Binary alloy on the three-layer bcc(100) film, with V₁, V₂, W, ε_A and ε_B

The infinite three-layer bcc(100) film consists of the integer points (x, y, z) with x ≡ y ≡ z mod 2 and z = 0, 2 (type A) or 1 (type B), with metric R² = x² + y² + z². Each site has an occupation n = 0 or 1, and H = Σ V nᵢnⱼ + Σ W nᵢnⱼnₖ, counting each pair once, with couplings labelled by symmetry class. A solute atom also costs ε_A on type A and ε_B on type B. A solute atom has n = 1, and a host atom n = 0. W acts on every image of the triangle (0,0,0), (2,0,0), (1,1,1) (8/3 per site).

class | R² | example | pairs per site
1 | 3 | (0,0,0) to (1,1,1), A–B | 8/3
2 | 4 | (0,0,0) to (2,0,0), A–A, Δz = 0 | 4/3

Bound the least energy per site E₀ at each concentration θ from 0 to 1, for (V₁, V₂, W, ε_A, ε_B) = (20, 15, −5, 1, 0), (5, 2, 2, 0, 3) and (8, 7, 4, 5, 0).

With spatial averages θ = ⟨n⟩, P = ⟨nᵢnⱼ⟩ and T = ⟨nᵢnⱼnₖ⟩, the energy per site is E = (8/3)V₁P₁ + (4/3)V₂P₂ + (8/3)WT + (2/3)ε_A θ_A + (1/3)ε_B θ_B. An inequality that holds in every state of a small cluster can be averaged over all the cluster's symmetry images. That makes it a linear constraint on these moments in any configuration, periodic or not. Below, a, b, c, … are the values on a cluster's sites, in order, and brackets give the classes of their pairs. Coexisting domains of two structures attain the chord between their points (θ, E). Kanamori's method proves a chord to be E₀ by writing E minus the chord as a sum of nonnegative terms. Overall θ = (2θ_A + θ_B)/3.

For (20, 15, −5, 1, 0), E = (2/3)θ_A + (160/3)P₁ + 20P₂ − (40/3)T. A search of periodic cells suggests these structures, with moments (θ_A, θ_B, P₁, P₂, T):
I: the pure host; (0, 0, 0, 0, 0); θ = 0, E = 0
II: host atoms on type A and solute atoms on type B; (0, 1, 0, 0, 0); θ = 1/3, E = 0
III: solute atoms on type A and host atoms on type B; (1, 0, 0, 1, 0); θ = 2/3, E = 62/3
IV: the pure solute; (1, 1, 1, 1, 1); θ = 1, E = 182/3

On the triangle a (0,0,0), b (2,0,0), c (1,1,1) [types AAB; ab in class 2; abc in T], L₁ = ⟨ab(1−c)⟩ = P₂ − T ≥ 0.
Chord I–II is exact, as E = (40/3)L₁ + (2/3)θ_A + (160/3)P₁ + (20/3)P₂ ≥ 0.
On (0,0,0), (1,1,1) [types AB; in class 1], L₂ = ⟨(1−a)(1−b)⟩ = 1 − θ_A − θ_B + P₁ ≥ 0.
On the triangle a (0,0,0), b (2,0,0), c (1,1,1) [types AAB; ac, bc in class 1; ab in 2; abc in T], L₃ = ⟨(1−a)(1−b)(1−c)⟩ = 1 − 2θ_A − θ_B + 2P₁ + P₂ − T ≥ 0.
Chord II–III is exact, as E − (62θ − 62/3) = (2/3)L₂ + 20L₃ + (38/3)P₁ + (20/3)T ≥ 0.
On (0,0,0), (2,0,0) [types AA; in class 2], L₄ = ⟨(1−a)(1−b)⟩ = 1 − 2θ_A + P₂ ≥ 0.
Chord III–IV is exact, as E − (120θ − 178/3) = (80/3)L₂ + (40/3)L₃ + (20/3)L₄ + (38/3)(1 − θ_A) ≥ 0.

The formation energies E − (182/3)θ are −182/9 (II) and −178/9 (III). A linear program at fixed θ also bounds E₀, starting from the range that the one-site moments leave each term alone (Fréchet's inequalities). The table gives its bound at the θ of II and III as larger clusters are admitted, and the worst gap there, relative to the 682/81 by which III beats a random arrangement with the same θ, which has E = 2356/81.

θ | 1/3 | 2/3 | gap
each term alone (Fréchet) | −38/9 | 16 | 55%
plus L on ≤ 3 sites | 0 | 62/3 | 0

For (5, 2, 2, 0, 3), E = θ_B + (40/3)P₁ + (8/3)P₂ + (16/3)T. The candidates are:
I: θ = 0, E = 0
V: solute atoms only where 2x + 2y + z ≡ 0, 2 mod 8 (6-site cell); (1/2, 0, 0, 0, 0); θ = 1/3, E = 0
III: θ = 2/3, E = 8/3
IV: θ = 1, E = 67/3

Chord I–V is exact, as E = θ_B + (40/3)P₁ + (8/3)P₂ + (16/3)T ≥ 0.
Chord V–III is exact, as E − (8θ − 8/3) = (5/3)L₃ + L₄ + 10P₁ + 7T ≥ 0.
On the sites of L₃, ⟨a(1−b)(1−c) + b(1−a)(1−c)⟩ = 2θ_A − 2P₁ − 2P₂ + 2T, so L₅ = θ_A − P₁ − P₂ + T ≥ 0.
Chord III–IV is exact, as E − (59θ − 110/3) = (56/3)L₂ + 8L₄ + (16/3)L₅ + 10(1 − θ_A) ≥ 0.
The formation energies E − (67/3)θ are −67/9 (V) and −110/9 (III).

For (8, 7, 4, 5, 0), E = (10/3)θ_A + (64/3)P₁ + (28/3)P₂ + (32/3)T. The candidates are:
I: θ = 0, E = 0
II: θ = 1/3, E = 0
VI: host atoms only where 2x + 2y + z ≡ 0, 2 mod 8 (6-site cell); (1/2, 1, 1/2, 0, 0); θ = 2/3, E = 37/3
IV: θ = 1, E = 134/3

Chord I–II is exact, as E = (10/3)θ_A + (64/3)P₁ + (28/3)P₂ + (32/3)T ≥ 0.
Chord II–VI is exact, as E − (37θ − 37/3) = (10/3)L₂ + 9L₃ + (1/3)P₂ + (59/3)T ≥ 0.
Chord VI–IV is exact, as E − (97θ − 157/3) = 32L₂ + 20L₄ + (32/3)L₅ + (1/3)(1 − θ_B) ≥ 0.
The formation energies E − (134/3)θ are −134/9 (II) and −157/9 (VI).

The searches whose results were kept took 0.7 s.